The Neumann gap of a polyomino of 17 squares

· · · · A ·
· · B C D E
· F G H · ·
· I J K L ·
M N O P Q ·

With ∂ψ/∂n = 0 on the boundary of these 17 unit squares, the continuum −∇² has λ₁ = 0. Bound λ₂. Where is its eigenfunction steepest?

Bounds are rounded outwards (lower ones down, upper ones up). Widths come from the printed bounds.

Let m be the mean of ψ on a square. Over adjacent pairs, Σ(m − m′)² ≤ ∫|∇ψ|², and the variance within the squares is at most ∫|∇ψ|²/π². Adding the variances between and within them gives 1/λ₂ ≤ 1/a + 1/π², where a is the gap of the squares' graph Laplacian.

Dropping CH, IJ, JK, NO, OP and PQ leaves a tree. Join every pair of squares by its path. By Cauchy–Schwarz, 17/a is at most the largest total length of the paths through one link.

link | smaller side | sizes | each side's summed distances to it | total length
BG | ABCDE | 5, 12 | 9, 26 | 5×12 + 12×9 + 5×26 = 298
GH | HKLPQ | 5, 12 | 8, 27 | 5×12 + 12×8 + 5×27 = 291
BC | ACDE | 4, 13 | 5, 38 | 4×13 + 13×5 + 4×38 = 269
HK | KLPQ | 4, 13 | 4, 39 | 4×13 + 13×4 + 4×39 = 260
FG | FIMN | 4, 13 | 6, 30 | 4×13 + 13×6 + 4×30 = 250
CD | ADE | 3, 14 | 2, 51 | 3×14 + 14×2 + 3×51 = 223
FI | IMN | 3, 14 | 3, 43 | 3×14 + 14×3 + 3×43 = 213
IN | MN | 2, 15 | 1, 57 | 2×15 + 15×1 + 2×57 = 159
KL | LQ | 2, 15 | 1, 53 | 2×15 + 15×1 + 2×53 = 151
GJ | JO | 2, 15 | 1, 37 | 2×15 + 15×1 + 2×37 = 119
MN | M | 1, 16 | 0, 72 | 16 + 72 = 88
LQ | Q | 1, 16 | 0, 68 | 16 + 68 = 84
AD | A | 1, 16 | 0, 66 | 16 + 66 = 82
DE | E | 1, 16 | 0, 66 | 16 + 66 = 82
KP | P | 1, 16 | 0, 55 | 16 + 55 = 71
JO | O | 1, 16 | 0, 52 | 16 + 52 = 68

So a ≥ 17/298 and λ₂ ≥ 0.0567. The full Laplacian has the diagonal (1, 2, 3, 3, 1, 2, 4, 3, 3, 4, 4, 2, 1, 3, 3, 3, 2). With 0.169 taken off it, the pivots are 0.831, 1.83, 2.28, 1.19, −0.0094, 1.83, 6.87, 10.4, 2.22, 3.02, 3.48, 1.54, 0.831, 1.09, 1.19, 1.38, 0.018. Only E's is negative, so a > 0.169 and λ₂ ≥ 0.166. From above, try a bilinear ψ with these corner values:

  ·   ·   ·   ·  18  17   ·
  ·   ·   3   5  14  18  20
  ·  −4  −1   3   8  18  20
  ·  −5  −4  −2  −3  −6   ·
−10  −8  −7  −6  −6  −6   ·
−10  −9  −8  −7  −7  −7   ·

Summed from A to Q, ∫|∇ψ|² = (52 + 112 + 406 + 384 + 24 + 52 + 154 + 444 + 60 + 88 + 76 + 36 + 16 + 12 + 12 + 6 + 6)/6 = 970/3, ∫ψ² = (10120 + 280 + 2224 + 7752 + 13008 + 466 + 112 + 294 + 1326 + 856 + 688 + 1008 + 3088 + 2310 + 1770 + 1524 + 1524)/36 = 24175/18 and ∫ψ = −1/4. Without its mean, ψ gives λ₂ ≤ 0.241. On triangles of diameter h, Crouzeix–Raviart elements with Liu's correction, and conforming linear ones, give these lower and upper bounds:

h | edges | lower | upper | width/upper | time
1 | 114 | 0.188 | 0.245 | 23% | 9 ms
1/2 | 432 | 0.203 | 0.226 | 10% | 10 ms
1/4 | 1680 | 0.2094 | 0.2181 | 4.0% | 30 ms
1/8 | 6624 | 0.2119 | 0.2154 | 1.6% | 0.2 s (also bounding λ₃ to λ₆)

As the last mesh also gives λ₃ ≥ 0.522, the level is simple. An accurate trial state spends these percentages of its kinetic energy in each square, uncertified:

 ·  ·  ·  ·  3  ·
 ·  ·  6 23 19  2
 ·  3  8 20  ·  ·
 ·  3  4  5  1  ·
 1  1  1 <1 <1  ·

C, D and H take 62% of it, on 18% of the area.